Ising triangular tube, with J₁, J₂, J₃, J₄ and h

Each cell of an infinite triangular tube has spins a, b and c, each ±1. A prime marks a spin of the previous cell. The energy is the sum over cells of w = J₁(ab + bc + ac) + J₂(aa′ + bb′ + cc′) + J₃(ba′ + cb′ + ac′) + J₄(aba′b′ + bcb′c′ + aca′c′) − h(a + b + c). Bound the least energy per cell, E₀, over all sequences, for (J₁, J₂, J₃, J₄, h) = (1, −1, 1, 1, 1), (1, 1, 2, 1, 2) and (2, 2, 2, −2, 3).

A sequence is a walk v → v′ on 8 states, the last cell, and w(x) is the cost of appending x. For any function u, u(v′) − u(v) telescopes, so E₀ ≥ min [w + u(v′) − u(v)] over all steps. Any cycle's mean cost is an upper bound, and the best u reaches the minimum mean cycle.

For (1, −1, 1, 1, 1), no step is cheaper than appending +−+ to +−−, so E₀ ≥ −1 − 1 − 3 − 1 − 1 = −7. Let fₖ(v) = min [w + fₖ₋₁(v′)], with f₀ = 0, be the least cost of k steps from v.

v | w(+++) | w(++−) | w(+−+) | w(+−−) | w(−++) | w(−+−) | w(−−+) | w(−−−) | f₁ | f₂ | f₃ | f₄
+++ | 3 | −3 | −3 | −1 | −3 | −1 | −1 | 9 | −3 | −8 | −15 | −20
++− | −1 | −3 | −3 | −5 | 1 | −1 | 7 | 5 | −5 | −12 | −17 | −24
+−+ | −1 | 1 | −3 | −1 | −3 | 7 | −5 | 5 | −5 | −12 | −17 | −24
+−− | −1 | −3 | −7 | −1 | 5 | 3 | −1 | 5 | −7 | −12 | −19 | −24
−++ | −1 | −3 | 1 | 7 | −3 | −5 | −1 | 5 | −5 | −12 | −17 | −24
−+− | −1 | −7 | 5 | −1 | −3 | −1 | 3 | 5 | −7 | −12 | −19 | −24
−−+ | −1 | 5 | −3 | 3 | −7 | −1 | −1 | 5 | −7 | −12 | −19 | −24
−−− | 3 | −3 | −3 | −1 | −3 | −1 | −1 | 9 | −3 | −8 | −15 | −20

Cutting the walk into free pieces of k steps gives E₀ ≥ min fₖ/k = −7, −6, −19/3, −6. Karp's algorithm finds the cycle (++− +−− +−+ −−+ −++ −+−), which gives E₀ ≤ −6, leaving gaps of 6.7%, 0, 2.2%, 0. Gaps are relative to the full range of the energy per cell, from the minimum to the maximum mean cycle, 15. Take u = min [fₖ + 6k] over k = 0 to 4. Then no excess Δ = w + u(v′) − u(v) + 6 is negative:

v | u | Δ(+++) | Δ(++−) | Δ(+−+) | Δ(+−−) | Δ(−++) | Δ(−+−) | Δ(−−+) | Δ(−−−)
+++ | 0 | 9 | 3 | 3 | 4 | 3 | 4 | 4 | 15
++− | 0 | 5 | 3 | 3 | 0 | 7 | 4 | 12 | 11
+−+ | 0 | 5 | 7 | 3 | 4 | 3 | 12 | 0 | 11
+−− | −1 | 6 | 4 | 0 | 5 | 12 | 9 | 5 | 12
−++ | 0 | 5 | 3 | 7 | 12 | 3 | 0 | 4 | 11
−+− | −1 | 6 | 0 | 12 | 5 | 4 | 5 | 9 | 12
−−+ | −1 | 6 | 12 | 4 | 9 | 0 | 5 | 5 | 12
−−− | 0 | 9 | 3 | 3 | 4 | 3 | 4 | 4 | 15

Δ vanishes along −+− → ++− → +−− → +−+ → −−+ → −++ → −+−, which repeats (++− +−− +−+ −−+ −++ −+−), so E₀ = J₂ − J₁ − 3J₃ − J₄ = −6. No other cycle ties. A cheapest fault, …(++− +−− +−+ −−+ −++ −+−) ++− +−+ −−+ −++ −+− (++− +−− +−+ −−+ −++ −+−)…, pays 3 on ++− → +−+. Now vary h ≥ 0 alone. As E₀ is concave, certificates at the crossings and limits (not shown) prove the whole table.

a ground state | E₀ | range
(++− +−− +−+ −−+ −++ −+−) | −6 | 0 ≤ h ≤ 3
(+++ ++−) | −2h | 3 ≤ h ≤ 6
(+++) | 6 − 3h | h ≥ 6

For (1, 1, 2, 1, 2), no step is cheaper than appending +−+ to +−−, so E₀ ≥ −1 + 1 − 6 − 1 − 2 = −9.

v | w(+++) | w(++−) | w(+−+) | w(+−−) | w(−++) | w(−+−) | w(−−+) | w(−−−) | f₁ | f₂ | f₃ | f₄
+++ | 9 | −1 | −1 | −3 | −1 | −3 | −3 | 3 | −3 | −12 | −19 | −26
++− | −1 | 1 | −7 | −5 | 1 | 3 | 3 | 5 | −7 | −14 | −21 | −28
+−+ | −1 | 1 | 1 | 3 | −7 | 3 | −5 | 5 | −7 | −14 | −21 | −28
+−− | −7 | −1 | −9 | 5 | −1 | 5 | −3 | 11 | −9 | −16 | −23 | −30
−++ | −1 | −7 | 1 | 3 | 1 | −5 | 3 | 5 | −7 | −14 | −21 | −28
−+− | −7 | −9 | −1 | −3 | −1 | 5 | 5 | 11 | −9 | −16 | −23 | −30
−−+ | −7 | −1 | −1 | 5 | −9 | −3 | 5 | 11 | −9 | −16 | −23 | −30
−−− | −9 | −7 | −7 | 3 | −7 | 3 | 3 | 21 | −9 | −14 | −21 | −28

So E₀ ≥ min fₖ/k = −9, −8, −23/3, −15/2. Karp's algorithm finds the cycle (++− +−+ −++), which gives E₀ ≤ −7, leaving gaps of 7.1%, 3.6%, 2.4%, 1.8%. Gaps are relative to the full range, 28. Take u = min [fₖ + 7k] over k = 0 to 4. Then no excess Δ = w + u(v′) − u(v) + 7 is negative:

v | u | Δ(+++) | Δ(++−) | Δ(+−+) | Δ(+−−) | Δ(−++) | Δ(−+−) | Δ(−−+) | Δ(−−−)
+++ | 0 | 16 | 6 | 6 | 2 | 6 | 2 | 2 | 8
++− | 0 | 6 | 8 | 0 | 0 | 8 | 8 | 8 | 10
+−+ | 0 | 6 | 8 | 8 | 8 | 0 | 8 | 0 | 10
+−− | −2 | 2 | 8 | 0 | 12 | 8 | 12 | 4 | 18
−++ | 0 | 6 | 0 | 8 | 8 | 8 | 0 | 8 | 10
−+− | −2 | 2 | 0 | 8 | 4 | 8 | 12 | 12 | 18
−−+ | −2 | 2 | 8 | 8 | 12 | 0 | 4 | 12 | 18
−−− | −2 | 0 | 2 | 2 | 10 | 2 | 10 | 10 | 28

Δ vanishes along −++ → ++− → +−+ → −++, which repeats (++− +−+ −++), so E₀ = −J₁ − J₂ − J₃ − J₄ − h = −7. Other cycles, such as (++− +−+ −++ −+−), (++− +−+ −−+ −++) and (++− +−− +−+ −++), have no excess either. In all, 9 steps on 6 states lie on such cycles. The largest eigenvalue of their adjacency matrix is the root 1.6180 of x² − x − 1, whose logarithm, 0.481, is the residual entropy per cell. Now vary J₂ alone.

a ground state | E₀ | range
(++−) | 3J₂ − 2 | J₂ ≤ −3
(++− +−− +−+ −−+ −++ −+−) | J₂ − 8 | −3 ≤ J₂ ≤ 1
(++− +−+ −++) | −6 − J₂ | 1 ≤ J₂ ≤ 3
(+++ −−−) | −3J₂ | J₂ ≥ 3

For (2, 2, 2, −2, 3), no step is cheaper than appending +++ to −−−, so E₀ ≥ 6 − 6 − 6 − 6 − 9 = −21.

v | w(+++) | w(++−) | w(+−+) | w(+−−) | w(−++) | w(−+−) | w(−−+) | w(−−−) | f₁ | f₂ | f₃ | f₄
+++ | 3 | 1 | 1 | −1 | 1 | −1 | −1 | −3 | −3 | −24 | −27 | −48
++− | 3 | −7 | −7 | −1 | 1 | 7 | −9 | 13 | −9 | −24 | −33 | −48
+−+ | 3 | 1 | −7 | 7 | −7 | −9 | −1 | 13 | −9 | −24 | −33 | −48
+−− | −5 | 1 | −7 | −1 | −15 | 7 | −1 | 21 | −15 | −24 | −39 | −48
−++ | 3 | −7 | 1 | −9 | −7 | −1 | 7 | 13 | −9 | −24 | −33 | −48
−+− | −5 | −7 | −15 | −1 | 1 | −1 | 7 | 21 | −15 | −24 | −39 | −48
−−+ | −5 | −15 | 1 | 7 | −7 | −1 | −1 | 21 | −15 | −24 | −39 | −48
−−− | −21 | −7 | −7 | 7 | −7 | 7 | 7 | 21 | −21 | −24 | −45 | −48

So E₀ ≥ min fₖ/k = −21, −12, −15, −12. Karp's algorithm finds the cycle (+++ −−−), which gives E₀ ≤ −12, leaving gaps of 27%, 0, 9.1%, 0. Gaps are relative to the full range, 33. Take u = min [fₖ + 12k] over k = 0 to 4. Then no excess Δ = w + u(v′) − u(v) + 12 is negative:

v | u | Δ(+++) | Δ(++−) | Δ(+−+) | Δ(+−−) | Δ(−++) | Δ(−+−) | Δ(−−+) | Δ(−−−)
+++ | 0 | 15 | 13 | 13 | 8 | 13 | 8 | 8 | 0
++− | 0 | 15 | 5 | 5 | 8 | 13 | 16 | 0 | 16
+−+ | 0 | 15 | 13 | 5 | 16 | 5 | 0 | 8 | 16
+−− | −3 | 10 | 16 | 8 | 11 | 0 | 19 | 11 | 27
−++ | 0 | 15 | 5 | 13 | 0 | 5 | 8 | 16 | 16
−+− | −3 | 10 | 8 | 0 | 11 | 16 | 11 | 19 | 27
−−+ | −3 | 10 | 0 | 16 | 19 | 8 | 11 | 11 | 27
−−− | −9 | 0 | 14 | 14 | 25 | 14 | 25 | 25 | 33

Δ vanishes along −−− → +++ → −−−, which repeats (+++ −−−), so E₀ = 3J₁ − 3J₂ − 3J₃ + 3J₄ = −12. The only other such cycles, (++− −−+), (+−+ −+−) and (+−− −++), share no state with it or each other, so there is no residual entropy. Now vary h ≥ 0 alone.

a ground state | E₀ | range
(+++ −−−) | −12 | 0 ≤ h ≤ 8
(+++) | 12 − 3h | h ≥ 8